# Completing a square for each off-diagonal term: one S–H σ bond and one lone pair of the molecule CC(N)S

The molecule C₂H₇NS (SMILES CC(N)S, with its heavy atoms numbered from the left). Bond lengths in Å: S–H11 1.33. We keep 4 electrons in 3 localized RHF/6-31G orbitals, and freeze the other 38. Filled in the mean field: 1 = σ(S–H11), 2 = sp(S). Empty: 3 = σ*(S–H11). Only the repulsion integrals that round to at least 30 millihartree in size are kept, and the mean field of the others is included in h.

H = Σ h_pq E_pq + ½ Σ (pq|rs) (E_pq E_rs − δ_qr E_ps), where E_pq = a†_p↑ a_q↑ + a†_p↓ a_q↓. It is defined by these rounded integrals, in units of 10 millihartree, with h_pq = h_qp and (pq|rs) = (qp|rs) = (rs|pq). Any others are zero.
h11 = −204, h22 = −196, h33 = −129, h12 = −21, h13 = −10, h23 = −13
(11|11) = 60, (11|22) = 37, (11|33) = 54, (22|22) = 57, (22|33) = 39, (33|33) = 53
(13|13) = 14, (23|23) = 5
(11|12) = 3, (11|13) = −5, (11|23) = 6, (22|13) = 9, (33|13) = −6, (33|23) = 4
(12|23) = 3

Proved bounds are rounded outwards, the gaps between them come from the printed numbers, and a number after “at most” is rounded up. Means, estimates and other approximate numbers below are rounded one at a time, so a list of them can miss its exact total in the last digit, and one that shows as zero may just be small. The bounds and gains that are used to compare choices come from unrounded coefficients, so a proof with rounded ones can differ from them. Choices that are combined are tuned again together, so their gains do not simply add.

The aim is to bound the lowest energy E with two up and two down electrons from below, by using the Cauchy–Schwarz inequality to trade every term that moves electrons for terms that only count them.

## A trial state

H is small enough to diagonalize numerically, so we use the ground state and its energy to choose a short trial state, allowing up to nine configurations and 30 determinants in all. For an upper bound, mix these configurations, where |↑↓2⟩ means a†_1↑ a†_2↓ a†_3↑ a†_3↓ acting on the vacuum, and so on:
φ1 = |220⟩
φ2 = |022⟩
φ3 = |202⟩
φ4 = |↑↓2⟩ − |↓↑2⟩
φ5 = |2↑↓⟩ − |2↓↑⟩
The determinant |220⟩ has the energy −2·204 − 2·196 + 60 + 57 + 4·37 = −535. By the Slater–Condon rules, the lower triangle of ⟨φi|H + 535|φj⟩ is
φ1: 0
φ2: 14, 141
φ3: 5, 0, 170
φ4: 0, −42, −36, 268
φ5: −2, 0, 6, 36, 148
Take ψ = 200 φ1 − 21 φ2 − 7 φ3 − 5 φ4 + 4 φ5. Then ⟨ψ|H + 535|ψ⟩ = −68337 and ⟨ψ|ψ⟩ = 40572, so E ≤ −535 − 68337/40572 ≤ −536.68.

## The terms to pay for

Write a1 = a_1↑ and b1 = a_1↓, x1 = a1†a1 and y1 = b1†b1 for their occupations, x1′ = 1 − x1, and so on. Let D be the part of H that is diagonal in these occupations. The ground state can be taken even or odd under reversing all spins. Then a term and its mirror image have the same mean, so we add their coefficients, and we average over each determinant and its mirror image. Measured from −535, D has the values
|220⟩ 0, |↑2↓⟩ 68, |2↑↓⟩ 69, |↑↓2⟩ 134, |022⟩ 141, |202⟩ 170

The amplitude of a single hop can depend on the other occupations. Wherever the hop can act, we can rewrite it by using x + x′ = 1 and the fixed numbers of electrons: the x′ add up to 1 and the y′ add up to 1. We choose the form whose pieces will be cheapest, which usually means factors that are rarely 1 in ψ:
a2†a1: −42 + 6 y1 becomes −42 y1′ − 36 y2′ − 36 y3′
a3†a1: −20 − 10 y1 + 12 x2 + 18 y2 − 12 y3 becomes −2 y1′ − 30 y2′
a3†a2: −26 + 12 x1 + 12 y1 + 8 y3 becomes −6 y1′ + 6 y2′ − 2 y3′

The rest of H is then Σ t (X + X†), with these terms.

| term | X | t | 2t ⟨X⟩ in ψ |
| --- | --- | --- | --- |
| 1 | a1†b3†b2a2 | 6 | 0.00 |
| 2 | a1†b3†b1a3 | 14 | 0.00 |
| 3 | a2†b3†b2a1 | 6 | −0.01 |
| 4 | a2†b3†b2a3 | 5 | 0.00 |
| 5 | a3†b3†b1a1 | 14 | −2.90 |
| 6 | a3†b3†b2a2 | 5 | −0.35 |
| 7 | y1′a2†a1 | −42 | −0.22 |
| 8 | y2′a2†a1 | −36 | −0.06 |
| 9 | y3′a2†a1 | −36 | 0.00 |
| 10 | y1′a3†a1 | −2 | 0.00 |
| 11 | y2′a3†a1 | −30 | −0.03 |
| 12 | y1′a3†a2 | −6 | 0.00 |
| 13 | y2′a3†a2 | 6 | −0.01 |
| 14 | y3′a3†a2 | −2 | −0.08 |

## Choosing how to factor each term

If X = ±A†B, and α and β are positive with αβ ≥ t², then
α A†A + β B†B + t (X + X†) = (αA ± tB)†(αA ± tB)/α + (β − t²/α) B†B ≥ 0.
So the term can be traded for −α A†A − β B†B, which is diagonal. In a state where these two have the means p and q, the best ratio is α/β = q/p, and the trade costs 2|t| √(pq). We want the factoring with the smallest pq, among those with at most two fermion operators in each factor. To estimate p and q, use ψ, adding 0.001 to the probability of every determinant, without normalizing again, so that none is free.

Term 2, a1†b3†b1a3:
(b3a1)†(b1a3): ⟨x1y3⟩ ≈ 0.006 and ⟨x3y1⟩ ≈ 0.006, which costs about 0.17
−(b1†a1)†(b3†a3): ⟨x1y1′⟩ ≈ 0.003 and ⟨x3y3′⟩ ≈ 0.002, which costs about 0.07
(a3†a1)†(b3†b1): ⟨x1x3′⟩ ≈ 0.9893 and ⟨y1y3′⟩ ≈ 0.9893, which costs about 27.70
(b1†b3)†(a1†a3): ⟨y1′y3⟩ ≈ 0.0145 and ⟨x1′x3⟩ ≈ 0.0145, which costs about 0.41
−(a3†b3)†(a1†b1): ⟨x3′y3⟩ ≈ 0.002 and ⟨x1′y1⟩ ≈ 0.003, which costs about 0.07
(a3†b1†)†(a1†b3†): ⟨x3′y1′⟩ ≈ 0.001 and ⟨x1′y3′⟩ ≈ 0.001, which costs about 0.03
Take (a3†b1†)†(a1†b3†).

Term 5, a3†b3†b1a1:
(b3a3)†(b1a1): ⟨x3y3⟩ ≈ 0.0173 and ⟨x1y1⟩ ≈ 0.9919, which costs about 3.67
−(b1†a3)†(b3†a1): ⟨x3y1′⟩ ≈ 0.0135 and ⟨x1y3′⟩ ≈ 0.9883, which costs about 3.23
(a1†a3)†(b3†b1): ⟨x1′x3⟩ ≈ 0.0145 and ⟨y1y3′⟩ ≈ 0.9893, which costs about 3.35
(b1†b3)†(a3†a1): ⟨y1′y3⟩ ≈ 0.0145 and ⟨x1x3′⟩ ≈ 0.9893, which costs about 3.35
−(a1†b3)†(a3†b1): ⟨x1′y3⟩ ≈ 0.0135 and ⟨x3′y1⟩ ≈ 0.9883, which costs about 3.23
(a1†b1†)†(a3†b3†): ⟨x1′y1′⟩ ≈ 0.0119 and ⟨x3′y3′⟩ ≈ 0.9869, which costs about 3.03
Take (a1†b1†)†(a3†b3†).

Term 7, y1′a2†a1:
(b1†a2)†(b1†a1): ⟨x2y1′⟩ ≈ 0.0129 and ⟨x1y1′⟩ ≈ 0.0026, which costs about 0.49
−(a1†b1†)†(a2†b1†): ⟨x1′y1′⟩ ≈ 0.0119 and ⟨x2′y1′⟩ ≈ 0.0016, which costs about 0.37
(y1′)†(a2†a1): ⟨y1′⟩ ≈ 0.0145 and ⟨x1x2′⟩ ≈ 0.0052, which costs about 0.73
(a1†a2)†(y1′): ⟨x1′x2⟩ ≈ 0.0145 and ⟨y1′⟩ ≈ 0.0145, which costs about 1.22
Take −(a1†b1†)†(a2†b1†).

Term 9, y3′a2†a1:
(b3†a2)†(b3†a1): ⟨x2y3′⟩ ≈ 0.988 and ⟨x1y3′⟩ ≈ 0.988, which costs about 71.14
−(a1†b3†)†(a2†b3†): ⟨x1′y3′⟩ ≈ 0.0010 and ⟨x2′y3′⟩ ≈ 0.0014, which costs about 0.09
(y3′)†(a2†a1): ⟨y3′⟩ ≈ 0.98930 and ⟨x1x2′⟩ ≈ 0.00522, which costs about 5.17
(a1†a2)†(y3′): ⟨x1′x2⟩ ≈ 0.0145 and ⟨y3′⟩ ≈ 0.9893, which costs about 8.62
Take −(a1†b3†)†(a2†b3†).

## Balancing the squares

Factor the other terms by the same rule. The bound will be the lowest value of what is left of D, so no determinant may be lowered too far. Each proof is tuned with a small margin for rounding and a slight preference for small α and β, which can lower its bound a little. With the ratios that suit ψ, |022⟩ would be left at about −2.7. Shifting the ratios numerically, to make the lowest value as high as possible, gives these.

| term | t | X | α A†A | β B†B | slack in ψ |
| --- | --- | --- | --- | --- | --- |
| 1 | 6 | (a2†b2†)†(a1†b3†) | 2.39 x2′y2′ | 15.1 x1′y3′ | 0.00 |
| 2 | 14 | (a3†b1†)†(a1†b3†) | 14 x3′y1′ | 14 x1′y3′ | 0.00 |
| 3 | 6 | (a1†b2†)†(a2†b3†) | 6.59 x1′y2′ | 5.47 x2′y3′ | 0.00 |
| 4 | 5 | (a3†b2†)†(a2†b3†) | 5 x3′y2′ | 5 x2′y3′ | 0.01 |
| 5 | 14 | (a1†b1†)†(a3†b3†) | 132 x1′y1′ | 1.49 x3′y3′ | 0.01 |
| 6 | 5 | (a2†b2†)†(a3†b3†) | 138 x2′y2′ | 0.19 x3′y3′ | 0.01 |
| 7 | −42 | −(a1†b1†)†(a2†b1†) | 10.03 x1′y1′ | 176 x2′y1′ | 0.00 |
| 8 | −36 | −(a1†b2†)†(a2†b2†) | 51.3 x1′y2′ | 25.27 x2′y2′ | 0.00 |
| 9 | −36 | −(a1†b3†)†(a2†b3†) | 70.2 x1′y3′ | 18.47 x2′y3′ | 0.01 |
| 10 | −2 | −(a1†b1†)†(a3†b1†) | 0.29 x1′y1′ | 14 x3′y1′ | 0.00 |
| 11 | −30 | −(a1†b2†)†(a3†b2†) | 32.9 x1′y2′ | 27.36 x3′y2′ | 0.00 |
| 12 | −6 | −(a2†b1†)†(a3†b1†) | 3.4 x2′y1′ | 10.6 x3′y1′ | 0.00 |
| 13 | 6 | −(a2†b2†)†(a3†b2†) | 4.64 x2′y2′ | 7.77 x3′y2′ | 0.00 |
| 14 | −2 | −(a2†b3†)†(a3†b3†) | 72 x2′y3′ | 0.06 x3′y3′ | 0.01 |

What is left of D is
|220⟩ −1.74, |↑2↓⟩ −0.95, |2↑↓⟩ −1.535, |↑↓2⟩ −1.095, |022⟩ −1.32, |202⟩ −0.3
Its lowest value gives E ≥ −535 − 1.74 = −536.74. That is at most 0.06 below the upper bound. The slacks in the table account for 0.05, and determinants that are left above the lowest for 0.01.

We also scan for better squares, and try five candidates, but none adds enough to keep. The best would raise the bound by about 0.01 (computed, not proved).

## Result

So −536.74 ≤ E ≤ −536.68 is proved for this Hamiltonian. The window is 0.06 wide (about 0.60 millihartree), against the 1.68 by which the upper bound lies below the lowest determinant. Diagonalizing in floating point gives E ≈ −536.69, which isn't part of the proof.

# The same method for one C–Cl σ bond and one unpaired electron of the radical [S]CCl with its C–Cl bond stretched to 2.70 Å

The radical CH₂ClS (SMILES [S]CCl), with its C–Cl bond stretched from 1.79 to 2.70 Å. We keep 3 electrons in 3 localized ROHF/def2-SVP orbitals of the doublet, and freeze the other 38. Filled in the mean field: 1 = σ(C–Cl). Half filled: 2 = p(S). Empty: 3 = σ*(C–Cl). Only the repulsion integrals that round to at least 10 millihartree in size are kept, and the mean field of the others is included in h.

H = Σ h_pq E_pq + ½ Σ (pq|rs) (E_pq E_rs − δ_qr E_ps), where E_pq = a†_p↑ a_q↑ + a†_p↓ a_q↓. It is defined by these rounded integrals, in units of 5 millihartree, with h_pq = h_qp and (pq|rs) = (qp|rs) = (rs|pq). Any others are zero.
h11 = −203, h22 = −170, h33 = −161
(11|11) = 86, (11|22) = 35, (11|33) = 71, (22|22) = 95, (22|33) = 49, (33|33) = 91
(13|13) = 23
(11|13) = −10, (22|13) = 9, (33|13) = 16

The aim is to bound the lowest energy E with two up and one down electron from below, by using the Cauchy–Schwarz inequality to trade every term that moves electrons for terms that only count them.

## A trial state

H is small enough to diagonalize numerically, so we use the ground state and its energy to choose a short trial state, allowing up to nine configurations and 30 determinants in all. For an upper bound, mix these configurations, where |2↑0⟩ means a†_1↑ a†_1↓ a†_2↑ acting on the vacuum, and so on:
φ1 = |2↑0⟩
φ2 = |0↑2⟩
φ3 = |↑↑↓⟩ − |↓↑↑⟩
The determinant |2↑0⟩ has the energy −2·203 − 170 + 86 + 2·35 = −420. By the Slater–Condon rules, the lower triangle of ⟨φi|H + 420|φj⟩ is
φ1: 0
φ2: 23, 117
φ3: 2, −50, 128
Take ψ = 50 φ1 − 11 φ2 − 5 φ3. Then ⟨ψ|H + 420|ψ⟩ = −14443 and ⟨ψ|ψ⟩ = 2671, so E ≤ −420 − 14443/2671 ≤ −425.40.

## The terms to pay for

Measured from −420, D has the values
|2↑0⟩ 0, |↑↓↑⟩ 18, |↓↑↑⟩ 41, |↑↑↓⟩ 41, |↑20⟩ 42, |20↑⟩ 58, |↑02⟩ 105, |02↑⟩ 112, |0↑2⟩ 117

The amplitude of a single hop can depend on the other occupations. Wherever the hop can act, we can rewrite it by using x + x′ = 1 and the fixed numbers of electrons: the x′ add up to 1 and the y add up to 1. We choose the form whose pieces will be cheapest, which usually means factors that are rarely 1 in ψ:
a3†a1: −10 y1 + 9 x2 + 9 y2 + 16 y3 becomes −y1 + 18 y2 + 25 y3
b3†b1: −10 x1 + 9 x2 + 9 y2 + 16 x3 becomes 25 x1′ + 6 x2′ − x3′

The rest of H is then Σ t (X + X†), with these terms.

| term | X | t | 2t ⟨X⟩ in ψ |
| --- | --- | --- | --- |
| 1 | a1†b3†b1a3 | 23 | 0.43 |
| 2 | a3†b3†b1a1 | 23 | −9.47 |
| 3 | y1a3†a1 | −1 | −0.19 |
| 4 | y2a3†a1 | 18 | 0.00 |
| 5 | y3a3†a1 | 25 | −1.03 |
| 6 | x1′b3†b1 | 25 | −1.03 |
| 7 | x2′b3†b1 | 6 | 0.00 |
| 8 | x3′b3†b1 | −1 | −0.19 |

## Choosing how to factor each term

Term 1, a1†b3†b1a3:
(b3a1)†(b1a3): ⟨x1y3⟩ ≈ 0.0114 and ⟨x3y1⟩ ≈ 0.0114, which costs about 0.52
−(b1†a1)†(b3†a3): ⟨x1y1′⟩ ≈ 0.01336 and ⟨x3y3′⟩ ≈ 0.01336, which costs about 0.61
(a3†a1)†(b3†b1): ⟨x1x3′⟩ ≈ 0.9483 and ⟨y1y3′⟩ ≈ 0.9483, which costs about 43.62
(b1†b3)†(a1†a3): ⟨y1′y3⟩ ≈ 0.0577 and ⟨x1′x3⟩ ≈ 0.0577, which costs about 2.65
−(a3†b3)†(a1†b1): ⟨x3′y3⟩ ≈ 0.0104 and ⟨x1′y1⟩ ≈ 0.0104, which costs about 0.48
(a3†b1†)†(a1†b3†): ⟨x3′y1′⟩ ≈ 0.0114 and ⟨x1′y3′⟩ ≈ 0.0114, which costs about 0.52
Take −(a3†b3)†(a1†b1).

Term 2, a3†b3†b1a1:
(b3a3)†(b1a1): ⟨x3y3⟩ ≈ 0.0473 and ⟨x1y1⟩ ≈ 0.9380, which costs about 9.69
−(b1†a3)†(b3†a1): ⟨x3y1′⟩ ≈ 0.0493 and ⟨x1y3′⟩ ≈ 0.9400, which costs about 9.90
(a1†a3)†(b3†b1): ⟨x1′x3⟩ ≈ 0.0577 and ⟨y1y3′⟩ ≈ 0.9483, which costs about 10.76
(b1†b3)†(a3†a1): ⟨y1′y3⟩ ≈ 0.0577 and ⟨x1x3′⟩ ≈ 0.9483, which costs about 10.76
−(a1†b3)†(a3†b1): ⟨x1′y3⟩ ≈ 0.0463 and ⟨x3′y1⟩ ≈ 0.9370, which costs about 9.58
(a1†b1†)†(a3†b3†): ⟨x1′y1′⟩ ≈ 0.0473 and ⟨x3′y3′⟩ ≈ 0.9380, which costs about 9.69
Take −(a1†b3)†(a3†b1).

Term 3, y1a3†a1:
(b1a3)†(b1a1): ⟨x3y1⟩ ≈ 0.0114 and ⟨x1y1⟩ ≈ 0.9380, which costs about 0.21
−(a1†b1)†(a3†b1): ⟨x1′y1⟩ ≈ 0.0104 and ⟨x3′y1⟩ ≈ 0.9370, which costs about 0.20
(y1)†(a3†a1): ⟨y1⟩ ≈ 0.948 and ⟨x1x3′⟩ ≈ 0.948, which costs about 1.90
(a1†a3)†(y1): ⟨x1′x3⟩ ≈ 0.058 and ⟨y1⟩ ≈ 0.948, which costs about 0.47
Take −(a1†b1)†(a3†b1).

Term 5, y3a3†a1:
(b3a3)†(b3a1): ⟨x3y3⟩ ≈ 0.0473 and ⟨x1y3⟩ ≈ 0.0114, which costs about 1.16
−(a1†b3)†(a3†b3): ⟨x1′y3⟩ ≈ 0.0463 and ⟨x3′y3⟩ ≈ 0.0104, which costs about 1.10
(y3)†(a3†a1): ⟨y3⟩ ≈ 0.05766 and ⟨x1x3′⟩ ≈ 0.94834, which costs about 11.69
(a1†a3)†(y3): ⟨x1′x3⟩ ≈ 0.05766 and ⟨y3⟩ ≈ 0.05766, which costs about 2.88
Take −(a1†b3)†(a3†b3).

## Balancing the squares

Factor the other terms by the same rule. With the ratios that suit ψ, |↓↑↑⟩ would be left at about −44.4. Shifting the ratios numerically, to make the lowest value as high as possible, gives these.

| term | t | X | α A†A | β B†B | slack in ψ |
| --- | --- | --- | --- | --- | --- |
| 1 | 23 | −(a3†b3)†(a1†b1) | 23 x3′y3 | 23 x1′y1 | 0.86 |
| 2 | 23 | −(a1†b3)†(a3†b1) | 70.8 x1′y3 | 7.48 x3′y1 | 0.74 |
| 3 | −1 | −(a1†b1)†(a3†b1) | 2.8 x1′y1 | 0.36 x3′y1 | 0.18 |
| 4 | 18 | −(a1†b2)†(a3†b2) | 18 x1′y2 | 18 x3′y2 | 0.00 |
| 5 | 25 | −(a1†b3)†(a3†b3) | 26.9 x1′y3 | 23.24 x3′y3 | 0.41 |
| 6 | 25 | (a1†b3)†(a1†b1) | 26.9 x1′y3 | 23.24 x1′y1 | 0.41 |
| 7 | 6 | (a2†b3)†(a2†b1) | 6 x2′y3 | 6 x2′y1 | 0.00 |
| 8 | −1 | (a3†b3)†(a3†b1) | 2.8 x3′y3 | 0.36 x3′y1 | 0.18 |

What is left of D is
|2↑0⟩ −8.2, |↑↓↑⟩ 18, |↓↑↑⟩ −8.04, |↑↑↓⟩ −8.04, |↑20⟩ 24, |20↑⟩ 52, |↑02⟩ 99, |02↑⟩ 94, |0↑2⟩ −7.6
Its lowest value gives E ≥ −420 − 8.2 = −428.2. That is at most 2.80 below the upper bound. The slacks in the table account for 2.78, and determinants that are left above the lowest for 0.03. Rounding accounts for the remaining −0.01.

## Looking for better squares

No ratios can do much better with these squares, because they can't rule out a mixture of determinants with about these probabilities, in which the terms lower the energy by as much as the squares allow:
|2↑0⟩ 0.744, |↓↑↑⟩ 0.090, |↑↑↓⟩ 0.090, |0↑2⟩ 0.077
These are rounded, and any under 0.000001 are left out, so they may not add up to exactly 1.

A new square can help only if it rules that mixture out.
- Another factoring can help only if its pq is smaller for the mixture.
- Putting 1 = a†a + aa† between A† and B, for any spin orbital, gives factors with one more fermion operator, which lower fewer determinants.
- A square of two products lets its term lower the energy, whatever its sign in ψ. If the term doesn't really lower the energy, add a third product that cancels the other two on ψ. Its cross terms change other terms' coefficients.

For each term, we scan all the other factorings, and all the ways to insert 1 just once in its present factoring, to find which cost least for the mixture. We also scan the terms' factors for a third product that cancels well. The candidates are the most promising few of each kind, judged by their costs and by the terms' signs in ψ.

With the best unrounded ratios, the squares so far give about −428.11. Here are the candidates that the scan picks, with costs from the unrounded probabilities, and each with the rise from that when all the ratios are balanced again (computed, not proved).
1. Factor some of term 1 as (b3a1)†(b1a3). Its cost for the mixture goes from 4.12 to 4.12. Rise: 0.00.
2. Square a3†b3 − a1†b1 − 0.91 a1†b3 for term 1. That term's full cost for the mixture is 4.12, and it contributes 0.43 in ψ. Rise: 2.68.
3. Factor some of term 2 as (b3a3)†(b1a1). Its cost for the mixture goes from 11.03 to 11.03. Rise: 0.00.
4. Square a1†b3 − a3†b3 + 1.2 a1†b1 for term 5. That term's full cost for the mixture is 4.16, and it contributes −1.03 in ψ. Rise: 2.68.
5. Square a1†b3 + a1†b1 − 0.12 a3†b1 for term 6. That term's full cost for the mixture is 4.16, and it contributes −1.03 in ψ. Rise: 0.00.
We add them in turn, largest rise first, and keep up to four that each gain more than 0.03 plus 6% of the gap to the upper bound, both alone and on top of those already kept. If together they close less than 15% of that gap, we keep none.
Take candidate 2, for a bound of about −425.43.

We scan again, and try four candidates, but none raises the bound by as much as 0.01 (computed, not proved).

## The improved proof

With |A|² = A†A, subtract
23|a3†b3 − a1†b1 − 0.91 a1†b3|², which takes 23 x3′y3 + 23 x1′y1 + 19.0463 x1′y3 from D
That leaves t = 0 for term 1, t = 4.07 for term 5 and t = 4.07 for term 6.

| term | t | X | α A†A | β B†B | slack in ψ |
| --- | --- | --- | --- | --- | --- |
| 2 | 23 | −(a1†b3)†(a3†b1) | 100 x1′y3 | 5.29 x3′y1 | 0.01 |
| 3 | −1 | −(a1†b1)†(a3†b1) | 12 x1′y1 | 0.09 x3′y1 | 0.01 |
| 4 | 18 | −(a1†b2)†(a3†b2) | 18 x1′y2 | 18 x3′y2 | 0.00 |
| 5 | 4.07 | −(a1†b3)†(a3†b3) | 1.51 x1′y3 | 11 x3′y3 | 0.00 |
| 6 | 4.07 | (a1†b3)†(a1†b1) | 1.51 x1′y3 | 11 x1′y1 | 0.00 |
| 7 | 6 | (a2†b3)†(a2†b1) | 6 x2′y3 | 6 x2′y1 | 0.00 |
| 8 | −1 | (a3†b3)†(a3†b1) | 12 x3′y3 | 0.09 x3′y1 | 0.01 |

What is left of D is
|2↑0⟩ −5.47, |↑↓↑⟩ 18, |↓↑↑⟩ −5, |↑↑↓⟩ −5, |↑20⟩ 24, |20↑⟩ 52, |↑02⟩ 99, |02↑⟩ 94, |0↑2⟩ −5.0663
Its lowest value gives E ≥ −420 − 5.47 = −425.47. That is at most 0.07 below the upper bound. The slacks in the table account for 0.03, the squares of three products for 0.00, and determinants that are left above the lowest for 0.03. Rounding accounts for the remaining 0.01.

## Result

So −425.47 ≤ E ≤ −425.40 is proved for this Hamiltonian. The window is 0.07 wide (about 0.35 millihartree), against the 5.4 by which the upper bound lies below the lowest determinant. Diagonalizing in floating point gives E ≈ −425.42, which isn't part of the proof.

# The same method for one Cl–H σ bond and one lone pair of [Cl···H···SH]⁻ with H1 1.28 Å from Cl and 2.62 Å from S

The reacting complex [Cl···H···SH]⁻, with H1 1.28 Å from Cl and 2.62 Å from S, in a straight line. We keep 4 electrons in 3 atom-centred combinations of RHF/def2-SVP orbitals, and freeze the other 32. They are 1 = p(S), 2 = s(H1), 3 = sp(Cl→H1).

H = Σ h_pq E_pq + ½ Σ (pq|rs) (E_pq E_rs − δ_qr E_ps), where E_pq = a†_p↑ a_q↑ + a†_p↓ a_q↓. It is defined by these rounded integrals, in units of 10 millihartree, with h_pq = h_qp and (pq|rs) = (qp|rs) = (rs|pq). Any others are zero.
h11 = −88, h22 = −125, h33 = −133, h12 = 5, h13 = −3, h23 = −41
(11|11) = 45, (11|22) = 23, (11|33) = 16, (22|22) = 79, (22|33) = 46, (33|33) = 68
(23|23) = 2
(11|13) = −1, (22|12) = 2, (22|13) = 1, (22|23) = 4, (33|12) = 1, (33|23) = 3

The aim is to bound the lowest energy E with two up and two down electrons from below, by using the Cauchy–Schwarz inequality to trade every term that moves electrons for terms that only count them.

## A trial state

H is small enough to diagonalize numerically, so we use the ground state and its energy to choose a short trial state, allowing up to nine configurations and 30 determinants in all. For an upper bound, mix these configurations, where |2↑↓⟩ means a†_1↑ a†_1↓ a†_2↑ a†_3↓ acting on the vacuum, and so on:
φ1 = |2↑↓⟩ − |2↓↑⟩
φ2 = |202⟩
φ3 = |220⟩
φ4 = |↑↓2⟩ − |↓↑2⟩
φ5 = |↑2↓⟩ − |↓2↑⟩
φ6 = |022⟩
The determinant |2↑↓⟩ has the energy −2·88 − 125 − 133 + 45 + 2·23 + 2·16 + 46 = −265. By the Slater–Condon rules, the lower triangle of ⟨φi|H + 265|φj⟩ is
φ1: 4
φ2: −76, 0
φ3: −74, 2, 55
φ4: 6, 14, 0, −2
φ5: −16, 0, −4, 68, 50
φ6: 0, 0, 0, 18, −2, 76
Take ψ = 85 φ1 + 100 φ2 + 51 φ3 − 24 φ4 + 17 φ5 + 3 φ6. Then ⟨ψ|H + 265|ψ⟩ = −1930383 and ⟨ψ|ψ⟩ = 28790, so E ≤ −265 − 1930383/28790 ≤ −332.05.

## The terms to pay for

The ground state can be taken even or odd under reversing all spins. Then a term and its mirror image have the same mean, so we add their coefficients, and we average over each determinant and its mirror image. Measured from −265, D has the values
|↑↓2⟩ −1, |2↑↓⟩ 0, |202⟩ 0, |↑2↓⟩ 25, |220⟩ 55, |022⟩ 76

The amplitude of a single hop can depend on the other occupations. Wherever the hop can act, we can rewrite it by using x + x′ = 1 and the fixed numbers of electrons: the x′ add up to 1 and the y′ add up to 1. We choose the form whose pieces will be cheapest, which usually means factors that are rarely 1 in ψ:
a2†a1: 10 + 4 y2 + 2 x3 + 2 y3 becomes 18 y1′ + 14 y2′ + 16 y3′
a3†a1: −6 − 2 y1 + 2 x2 + 2 y2 becomes −6 y2′ − 2 y2 − 2 y3′
a3†a2: −82 + 8 y2 + 6 y3 becomes −68 y1′ − 76 y2′ − 74 y3′

The rest of H is then Σ t (X + X†), with these terms.

| term | X | t | 2t ⟨X⟩ in ψ |
| --- | --- | --- | --- |
| 1 | a2†b3†b2a3 | 2 | 1.00 |
| 2 | a3†b3†b2a2 | 2 | 0.71 |
| 3 | y1′a2†a1 | 18 | −0.09 |
| 4 | y2′a2†a1 | 14 | −2.33 |
| 5 | y3′a2†a1 | 16 | −1.61 |
| 6 | y2a3†a1 | −2 | −0.13 |
| 7 | y2′a3†a1 | −6 | −0.85 |
| 8 | y3′a3†a1 | −2 | −0.12 |
| 9 | y1′a3†a2 | −68 | −1.93 |
| 10 | y2′a3†a2 | −76 | −44.88 |
| 11 | y3′a3†a2 | −74 | −22.28 |

## Choosing how to factor each term

Term 1, a2†b3†b2a3:
(b3a2)†(b2a3): ⟨x2y3⟩ ≈ 0.285 and ⟨x3y2⟩ ≈ 0.285, which costs about 1.14
−(b2†a2)†(b3†a3): ⟨x2y2′⟩ ≈ 0.273 and ⟨x3y3′⟩ ≈ 0.263, which costs about 1.07
(a3†a2)†(b3†b2): ⟨x2x3′⟩ ≈ 0.354 and ⟨y2y3′⟩ ≈ 0.354, which costs about 1.42
(b2†b3)†(a2†a3): ⟨y2′y3⟩ ≈ 0.6213 and ⟨x2′x3⟩ ≈ 0.6213, which costs about 2.49
−(a3†b3)†(a2†b2): ⟨x3′y3⟩ ≈ 0.263 and ⟨x2′y2⟩ ≈ 0.273, which costs about 1.07
(a3†b2†)†(a2†b3†): ⟨x3′y2′⟩ ≈ 0.252 and ⟨x2′y3′⟩ ≈ 0.252, which costs about 1.01
Take (a3†b2†)†(a2†b3†).

Term 3, y1′a2†a1:
(b1†a2)†(b1†a1): ⟨x2y1′⟩ ≈ 0.0124 and ⟨x1y1′⟩ ≈ 0.0320, which costs about 0.72
−(a1†b1†)†(a2†b1†): ⟨x1′y1′⟩ ≈ 0.0013 and ⟨x2′y1′⟩ ≈ 0.0210, which costs about 0.19
(y1′)†(a2†a1): ⟨y1′⟩ ≈ 0.03336 and ⟨x1x2′⟩ ≈ 0.62130, which costs about 5.18
(a1†a2)†(y1′): ⟨x1′x2⟩ ≈ 0.0334 and ⟨y1′⟩ ≈ 0.0334, which costs about 1.20
Take −(a1†b1†)†(a2†b1†).

Term 5, y3′a2†a1:
(b3†a2)†(b3†a1): ⟨x2y3′⟩ ≈ 0.1024 and ⟨x1y3′⟩ ≈ 0.3433, which costs about 6.00
−(a1†b3†)†(a2†b3†): ⟨x1′y3′⟩ ≈ 0.01104 and ⟨x2′y3′⟩ ≈ 0.25196, which costs about 1.69
(y3′)†(a2†a1): ⟨y3′⟩ ≈ 0.3543 and ⟨x1x2′⟩ ≈ 0.6213, which costs about 15.01
(a1†a2)†(y3′): ⟨x1′x2⟩ ≈ 0.0334 and ⟨y3′⟩ ≈ 0.3543, which costs about 3.48
Take −(a1†b3†)†(a2†b3†).

Term 10, y2′a3†a2:
(b2†a3)†(b2†a2): ⟨x3y2′⟩ ≈ 0.3693 and ⟨x2y2′⟩ ≈ 0.2730, which costs about 48.26
−(a2†b2†)†(a3†b2†): ⟨x2′y2′⟩ ≈ 0.3483 and ⟨x3′y2′⟩ ≈ 0.2520, which costs about 45.03
(y2′)†(a3†a2): ⟨y2′⟩ ≈ 0.62130 and ⟨x2x3′⟩ ≈ 0.35434, which costs about 71.32
(a2†a3)†(y2′): ⟨x2′x3⟩ ≈ 0.6213 and ⟨y2′⟩ ≈ 0.6213, which costs about 94.44
Take −(a2†b2†)†(a3†b2†).

Term 11, y3′a3†a2:
(b3†a3)†(b3†a2): ⟨x3y3′⟩ ≈ 0.2630 and ⟨x2y3′⟩ ≈ 0.1024, which costs about 24.29
−(a2†b3†)†(a3†b3†): ⟨x2′y3′⟩ ≈ 0.2520 and ⟨x3′y3′⟩ ≈ 0.0913, which costs about 22.45
(y3′)†(a3†a2): ⟨y3′⟩ ≈ 0.3543 and ⟨x2x3′⟩ ≈ 0.3543, which costs about 52.44
(a2†a3)†(y3′): ⟨x2′x3⟩ ≈ 0.6213 and ⟨y3′⟩ ≈ 0.3543, which costs about 69.44
Take −(a2†b3†)†(a3†b3†).

## Balancing the squares

Factor the other terms by the same rule. With the ratios that suit ψ, |220⟩ would be left at about −73.2. Shifting the ratios numerically, to make the lowest value as high as possible, gives these.

| term | t | X | α A†A | β B†B | slack in ψ |
| --- | --- | --- | --- | --- | --- |
| 1 | 2 | (a3†b2†)†(a2†b3†) | 2 x3′y2′ | 2 x2′y3′ | 2.01 |
| 2 | 2 | (a2†b2†)†(a3†b3†) | 1.08 x2′y2′ | 3.72 x3′y3′ | 1.42 |
| 3 | 18 | −(a1†b1†)†(a2†b1†) | 139 x1′y1′ | 2.34 x2′y1′ | 0.00 |
| 4 | 14 | −(a1†b2†)†(a2†b2†) | 62.9 x1′y2′ | 3.12 x2′y2′ | 0.01 |
| 5 | 16 | −(a1†b3†)†(a2†b3†) | 85 x1′y3′ | 3.02 x2′y3′ | 0.01 |
| 6 | −2 | −(a1†b2)†(a3†b2) | 6.7 x1′y2 | 0.6 x3′y2 | 0.00 |
| 7 | −6 | −(a1†b2†)†(a3†b2†) | 23.5 x1′y2′ | 1.54 x3′y2′ | 0.01 |
| 8 | −2 | −(a1†b3†)†(a3†b3†) | 6.5 x1′y3′ | 0.62 x3′y3′ | 0.00 |
| 9 | −68 | −(a2†b1†)†(a3†b1†) | 50.27 x2′y1′ | 92 x3′y1′ | 0.00 |
| 10 | −76 | −(a2†b2†)†(a3†b2†) | 66.4 x2′y2′ | 87 x3′y2′ | 0.02 |
| 11 | −74 | −(a2†b3†)†(a3†b3†) | 45.64 x2′y3′ | 120 x3′y3′ | 0.01 |

What is left of D is
|↑↓2⟩ −70.505, |2↑↓⟩ −70.6, |202⟩ −70.6, |↑2↓⟩ −70.4, |220⟩ −69.94, |022⟩ −69.7
Its lowest value gives E ≥ −265 − 70.6 = −335.6. That is at most 3.55 below the upper bound. The slacks in the table account for 3.49, and determinants that are left above the lowest for 0.07. Rounding accounts for the remaining −0.01.

## Looking for better squares

No ratios can do much better with these squares, because they can't rule out a mixture of determinants with about these probabilities, each including its mirror image, in which the terms lower the energy by as much as the squares allow:
|↑↓2⟩ 0.033, |2↑↓⟩ 0.514, |202⟩ 0.337, |↑2↓⟩ 0.018, |220⟩ 0.097, |022⟩ 0.00028
These are rounded, and any under 0.000001 are left out, so they may not add up to exactly 1.

With the best unrounded ratios, the squares so far give about −335.52. Here are the candidates that the scan picks, with costs from the unrounded probabilities, and each with the rise from that when all the ratios are balanced again (computed, not proved).
1. Factor some of term 1 as −(b2†a2)†(b3†a3). Its cost for the mixture goes from 1.03 to 1.08. Rise: 0.00.
2. Square a3†b2† + a2†b3† + 1.7 a2†b2† for term 1. That term's full cost for the mixture is 1.03, and it contributes 1.00 in ψ. Rise: 2.03.
3. Insert y1 + y1′ in term 6, for −(a1†b2b1)†(a3†b2b1) − (a1†b1†b2)†(a3†b1†b2). Its cost for the mixture goes from 0.13 to 0.12. Rise: 0.01.
4. Factor some of term 9 as (b1†a3)†(b1†a2). Its cost for the mixture goes from 1.67 to 1.71. Rise: 0.00.
5. Square a2†b2† + a3†b2† − 0.63 a1†b2† for term 10. That term's full cost for the mixture is 44.76, and it contributes −44.88 in ψ. Rise: 0.00.
6. Square a2†b3† + a3†b3† − 2 a1†b3† for term 11. That term's full cost for the mixture is 23.34, and it contributes −22.28 in ψ. Rise: 0.00.
Take candidate 2, for a bound of about −333.49.

We scan again, and try six candidates, but none raises the bound by as much as 0.01 (computed, not proved).

## The improved proof

With |A|² = A†A, subtract
17.2|a3†b2† + a2†b3† + 1.7 a2†b2†|², which takes 17.2 x3′y2′ + 17.2 x2′y3′ + 49.708 x2′y2′ from D
That leaves t = −15.2 for term 1 and t = −17.52 for term 10.

| term | t | X | α A†A | β B†B | slack in ψ |
| --- | --- | --- | --- | --- | --- |
| 1 | −15.2 | (a3†b2†)†(a2†b3†) | 15.2 x3′y2′ | 15.2 x2′y3′ | 0.00 |
| 2 | 2 | (a2†b2†)†(a3†b3†) | 1.05 x2′y2′ | 3.84 x3′y3′ | 1.42 |
| 3 | 18 | −(a1†b1†)†(a2†b1†) | 137 x1′y1′ | 2.37 x2′y1′ | 0.00 |
| 4 | 14 | −(a1†b2†)†(a2†b2†) | 61.3 x1′y2′ | 3.2 x2′y2′ | 0.00 |
| 5 | 16 | −(a1†b3†)†(a2†b3†) | 80 x1′y3′ | 3.2 x2′y3′ | 0.00 |
| 6 | −2 | −(a1†b2)†(a3†b2) | 6.5 x1′y2 | 0.62 x3′y2 | 0.00 |
| 7 | −6 | −(a1†b2†)†(a3†b2†) | 21.8 x1′y2′ | 1.66 x3′y2′ | 0.00 |
| 8 | −2 | −(a1†b3†)†(a3†b3†) | 6.2 x1′y3′ | 0.65 x3′y3′ | 0.00 |
| 9 | −68 | −(a2†b1†)†(a3†b1†) | 49.51 x2′y1′ | 93.4 x3′y1′ | 0.00 |
| 10 | −17.52 | −(a2†b2†)†(a3†b2†) | 14.62 x2′y2′ | 21 x3′y2′ | 0.00 |
| 11 | −74 | −(a2†b3†)†(a3†b3†) | 46.41 x2′y3′ | 118 x3′y3′ | 0.02 |

What is left of D is
|↑↓2⟩ −68.49, |2↑↓⟩ −68.535, |202⟩ −68.578, |↑2↓⟩ −68.36, |220⟩ −68.11, |022⟩ −67.5
Its lowest value gives E ≥ −265 − 68.578 = −333.578. That is at most 1.53 below the upper bound. The slacks in the table account for 1.44, the squares of three products for 0.00, and determinants that are left above the lowest for 0.07. Rounding accounts for the remaining 0.02.

## Result

So, rounding outwards, −333.58 ≤ E ≤ −332.05 is proved for this Hamiltonian. The window is 1.53 wide (about 15 millihartree), against the 66.05 by which the upper bound lies below the lowest determinant. Diagonalizing in floating point gives E ≈ −332.05, which isn't part of the proof.